A lower bound from overlapping impurity models for an acyclic C₁₄H₁₆ anion in the Hubbard model

The neutral parent is C₁₄H₁₆, with the SMILES [CH2]C(=C)C([CH2])=CC(C=C)=C(C=C)C=C. Its 14 carbons, numbered in that order, have one π orbital each, and the 13 bonds are 1–2–3, 4–5, 6–7–8–9, 10–11–12, 13–14, 2–4, 4–6, 7–10 and 10–13. The Hamiltonian is H = −t Σ hᵢⱼ + U Σ nᵢ↑nᵢ↓, where hᵢⱼ = Σσ (c†ᵢσ cⱼσ + h.c.) hops along a bond. Here t = 1 and U = 2, so energies are in units of t.

We bound E₀, the lowest energy of this finite lattice model with 15 π electrons, by writing H as small impurity models plus free electrons.

Bounds are rounded outwards (lower ones down, upper ones up). Gaps and their percentages come from the printed numbers.

The Hückel levels are ±2.236, ±1.932, ±1.414, ±1 (twice), ±0.518 and 0 (twice), so 15 free electrons leave an open shell, with three in the two orbitals at 0. The best determinant found gives −8.524 and a matrix-product state of bond dimension 320 gives E₀ ≤ −9.476. The difference, 0.952, serves as the correlation energy.

Let P be the spin-summed density matrix of free electrons at a temperature τ. For τ = 0.5, the best of seven tried for single atoms, the chemical potential is 0.17 and the occupations, each rounded from its full value, are 1.98, 1.97, 1.92, 1.82 (×2), 1.60, 1.17 (×2), 0.67, 0.32 (×2), 0.15, 0.06 and 0.03. In P, atom i is tied to just one other orbital, its bath fᵢ ∝ Σ Pᵢⱼcⱼ over j ≠ i. Since 2n↑n↓ = (n − 1)² + (n − 1), we take from H, for each atom, the two-orbital piece (nᵢ − 1)² − vΣσ(c†ᵢσfᵢσ + h.c.) + a(nᵢ − 1) + b(Σσ f†ᵢσfᵢσ − 1), with fᵢ normalized. What remains has no interaction, and the lowest energies of all the parts add up to a lower bound, although the fᵢ overlap. A piece's lowest energy is taken over all electron numbers. Below, fᵢ is row i of 100P, rounded and without its smallest entries, for the first of the equivalent atoms; v, a and b are tuned; and the slack is the piece's mean in the symmetry-averaged trial state less its bound.

atoms | fᵢ ∝ | v | a | b | energy ≥ | slack
1, 3 | 57c₂ − 9c₅ − 8c₆ − 6c₃ | 0.23 | −0.52 | −0.12 | −0.1987 | 0.135
2 | 57c₁ + 57c₃ + 40c₄ − 5c₇ | 0.85 | −0.51 | −0.38 | −1.2747 | 0.071
4 | 59c₅ + 50c₆ + 40c₂ − 6c₈ − 6c₁₀ | 0.68 | −0.51 | −0.43 | −0.9501 | 0.064
5 | 59c₄ − 9c₁ − 9c₃ − 9c₇ − 4c₆ | 0.29 | −0.47 | −0.17 | −0.2785 | 0.079
6 | 52c₇ + 50c₄ − 10c₉ − 8c₁ − 8c₃ − 7c₁₁ − 7c₁₃ − 4c₅ − 3c₈ | 0.37 | −0.53 | −0.24 | −0.4066 | 0.092
7 | 52c₆ + 48c₈ + 44c₁₀ − 9c₅ − 8c₁₂ − 8c₁₄ − 5c₂ − 4c₉ | 0.51 | −0.42 | −0.18 | −0.6459 | 0.084
8 | 66c₉ + 48c₇ − 6c₄ − 6c₁₁ − 6c₁₃ − 3c₆ | 0.6 | −0.2 | −0.07 | −0.8029 | 0.052
9 | 66c₈ − 10c₆ − 8c₁₀ − 4c₇ | 0.36 | −0.48 | −0.24 | −0.3857 | 0.048
10 | 49c₁₁ + 49c₁₃ + 44c₇ − 8c₉ − 6c₄ − 4c₁₂ − 4c₁₄ | 0.46 | −0.59 | −0.31 | −0.5605 | 0.092
11, 13 | 66c₁₂ + 49c₁₀ − 9c₁₄ − 7c₆ − 6c₈ | 0.66 | −0.26 | −0.13 | −0.9144 | 0.048
12, 14 | 66c₁₁ − 9c₁₃ − 8c₇ − 4c₁₀ | 0.36 | −0.46 | −0.24 | −0.3843 | 0.055

The 14 pieces add up to at least −8.2997. H's one-body matrix less theirs has eigenvalues e = −0.317, 0.271, 0.387, 0.544, 0.557, 0.564, 0.567 (twice), 0.568, 0.571, 0.726, 0.942, 1.437 and 1.806, and the remainder is Σ e(n − 1) over those orbitals, plus (U/2)(15 − 14) = 1. With 15 electrons Σ e(n − 1) is at least −3.477, so E₀ ≥ 1 − 3.477 − 8.2997 = −10.7767. The 14 pieces' slacks add up to 1.058, which is 81% of the 1.3007 between this and the upper bound.

With P unrounded, τ sets how far the baths reach. A piece can also be a bond with its baths (orthogonalized to it and each other), any one-body terms and tuned shares of U. Each bound is found and verified in about 0.3 s for atoms and 1.1 s for bonds, and gaps are shares of the correlation energy.

τ | neighbours' share of Σ Pᵢⱼ², i ≠ j | E₀ ≥ from 14 atoms | gap | E₀ ≥ from 13 bonds | gap
0.1 | 88% | −10.977 | 158% | −9.954 | 50%
0.2 | 91% | −10.886 | 148% | −9.955 | 50%
0.3 | 94% | −10.812 | 140% | −9.945 | 49%
0.5 | 97% | −10.765 | 135% | −9.924 | 47%
0.7 | 98% | −10.830 | 142% | −9.932 | 48%
1 | 99% | −10.950 | 155% | −9.965 | 51%
2 | 99.9% | −11.127 | 173% | −10.076 | 63%

At τ = 0.5, the 16 connected triples with their baths (up to six orbitals, 35 s) give E₀ ≥ −9.654, a gap of 19%. Without baths, the bounds and gaps are −14.200 (496%) for atoms, −12.235 (290%) for bonds, −10.880 (147%) for triples and −10.143 (70%) for connected sets of four. At best, −9.654 ≤ E₀ ≤ −9.476. At other U, the best of those temperatures give:

U | best determinant | E₀ ≤ | τ | E₀ ≥ from atoms | gap | τ | E₀ ≥ from bonds | gap
1 | −12.298 | −12.418 | 0.1 | −13.162 | 620% | 0.1 | −12.741 | 269%
4 | −2.880 | −4.635 | 1 | −6.780 | 122% | 1 | −5.422 | 45%
8 | 3.766 | 2.058 | 2 | −0.828 | 169% | 2 | 0.834 | 72%